Density-matrix conditions for a nine-site piece of the triangular lattice in the attractive Hubbard model

The sites, with one orbital each, lie on a triangular grid:

   1   2   3   4   5
 6   7           8   9

The 12 nearest-neighbour bonds are 1–2–3–4–5, 6–7, 8–9, 1–6, 1–7, 2–7, 4–8, 5–8 and 5–9. The Hamiltonian is H = −t Σ hᵢⱼ + Σ εᵢnᵢ + U Σ nᵢ↑nᵢ↓, where hᵢⱼ = Σσ (c†ᵢσ cⱼσ + h.c.) hops along a bond. Here t = 1 and U = −4, so energies are in units of t. The site energy εᵢ is 2 on sites 2 and 4, and 0 elsewhere.

We bound E₀, the lowest energy of this finite lattice model with five electrons and any spin, by minimizing ⟨H⟩ under conditions that every two-electron density matrix obeys. The dual solutions are verified in interval arithmetic.

Bounds are rounded outwards (lower ones down, upper ones up). Gaps, gains and their percentages come from the printed numbers, and those marked ≤ are rounded up.

The one-electron levels are −2.396, −2.323, −0.627, 0.642, 0.835, 1 (twice), 2.681 and 3.189, so five free electrons leave an open shell, with one in the orbital at −0.627. The best determinant found gives E₀ ≤ −12.951 and a Lanczos vector of spin 1/2 over 3024 determinants gives E₀ ≤ −13.892, a correlation energy of 0.941.

Averaged over spin rotations and the eight permutations of the sites that preserve H, the one- and two-electron density matrices have 442 distinct entries, which fix ⟨H⟩ and are tied by ⟨Σnᵢ⟩ = 5 and ⟨c†c(Σnᵢ − 5)⟩ = 0. Condition D asks for ⟨A†A⟩ ≥ 0 for every combination A of products cc, which gives blocks of 45 singlet and 36 triplet pairs. Alone, it lets all 10 electron pairs take the ground state of two electrons with the one-body terms divided by 4. That energy is at least −4.1665 for a singlet and −1.1800 for a triplet, so E₀ ≥ 10×(−4.1665) = −41.6650.

Q does the same for c†c†, and G for c†c less a constant, with 81 charge and 81 spin operators. T1 and T2 ask for ⟨A†A + AA†⟩ ≥ 0 with A made of ccc or of c†cc, in which three-electron terms cancel; T2 has 729 spin-½ and 324 spin-3/2 operators. Symmetry splits the blocks further.

conditions | largest block | seconds | E₀ ≥ | gap/correlation energy
DQ | 18 | 0.2 | −41.413 | 2925%
DG | 27 | 0.4 | −15.148 | 133%
DQG | 27 | 0.5 | −15.138 | 132%
DQG + T1 | 70 | 1.6 | −14.879 | 105%
DQG + T2 terms within a bond | 27 | 0.7 | −15.122 | 131%
DQG + T2 terms on any two sites | 73 | 1.1 | −15.072 | 125%
DQG + T1 + T2 | 214 | 15 | −14.823 | 99%
DQG at Sᶻ = ½, without the spin average | 53 | 3.3 | −13.977 | 9.0%

The optima found violate the missing conditions by these lowest eigenvalues, for A with a unit vector of coefficients over distinct products of spin orbitals.

optimum | Q (singlet, triplet) | G (charge, spin) | T1 (spin ½, 3/2) | T2 (spin ½, 3/2)
D | −0.39, −0.39 | −2.1, −2.1 | −0.80, −0.73 | −2.1, −2.1
DQ | imposed | −1.5, −1.5 | −0.49, −0.49 | −1.5, −1.5
DG | −0.099, −0.0060 | imposed | −0.10, −0.059 | −0.13, −0.089
DQG | imposed | imposed | −0.056, −0.056 | −0.050, −0.036
DQG + T1 | imposed | imposed | imposed | −0.050, −0.038

A most violated T2 operator at the DQG optimum has 2%, 66% and 32% of its weight on one, two and three sites. Of the 0.315 that T1 and T2 gain together, T1 alone brings 82% and T2 within bonds 5%. Taking one block out of DQG lowers its unrounded bound by 25.882 for G's spin block, 0.112 for G's charge block, 0.059 for D's singlets, 0.009 for D's triplets and 0.009 for Q's singlets, and by under 0.001 for Q's triplets. Some of the uncertified optimal moments compare with the symmetry-averaged trial state's as follows.

moment | DQ | DQG | all five | trial state
⟨n₁⟩ | 0.690 | 0.717 | 0.734 | 0.662
⟨n₂⟩ | 0.016 | 0.119 | 0.116 | 0.202
⟨n₃⟩ | 0.974 | 0.877 | 0.599 | 0.861
⟨n₆⟩ | 0.618 | 0.509 | 0.617 | 0.542
⟨n₁↑n₁↓⟩ | 1.337 | 0.244 | 0.270 | 0.194
⟨n₂↑n₂↓⟩ | 0.012 | 0.013 | 0.017 | 0.018
⟨n₃↑n₃↓⟩ | 1.934 | 0.410 | 0.279 | 0.182
⟨n₆↑n₆↓⟩ | 1.201 | 0.165 | 0.237 | 0.154
⟨h₁₂⟩ | 0.113 | 0.464 | 0.454 | 0.528
⟨h₁₆⟩ | 0.315 | 0.947 | 0.851 | 0.944
⟨h₁₇⟩ | 0.342 | 1.151 | 1.045 | 1.156
⟨h₂₃⟩ | 0.123 | 0.352 | 0.259 | 0.645
⟨S₁·S₂⟩ | −0.009 | −0.022 | −0.021 | −0.023
⟨S₁·S₆⟩ | −0.026 | −0.063 | −0.051 | −0.059
⟨S₁·S₇⟩ | −0.028 | −0.086 | −0.072 | −0.083
⟨S₂·S₃⟩ | −0.010 | −0.018 | −0.012 | −0.019
natural occupation 2 | 0.999 | 1.766 | 1.698 | 1.832
natural occupation 3 | 0.980 | 0.923 | 0.635 | 0.967
natural occupation 4 | 0.519 | 0.141 | 0.263 | 0.100

As the electron number N varies, the first three rungs give these lower bounds.

N | best determinant | trial spin | E₀ ≤ | DQ | DG | DQG | last gap/correlation energy
2 | −5.91511 | 0 | −6.46148 | −6.46149 | −6.46149 | −6.46149 | ≤0.01%
3 | −8.278 | 1/2 | −8.833 | −14.018 | −9.692 | −9.679 | 152%
4 | −11.82915 | 0 | −12.92068 | −25.650 | −12.92095 | −12.92086 | 0.016%
5 | −12.951 | 1/2 | −13.892 | −41.413 | −15.148 | −15.138 | 132%
6 | −16.381 | 0 | −17.525 | −61.037 | −17.613 | −17.565 | 3.5%
7 | −17.142 | 1/2 | −17.994 | −84.247 | −19.480 | −19.254 | 148%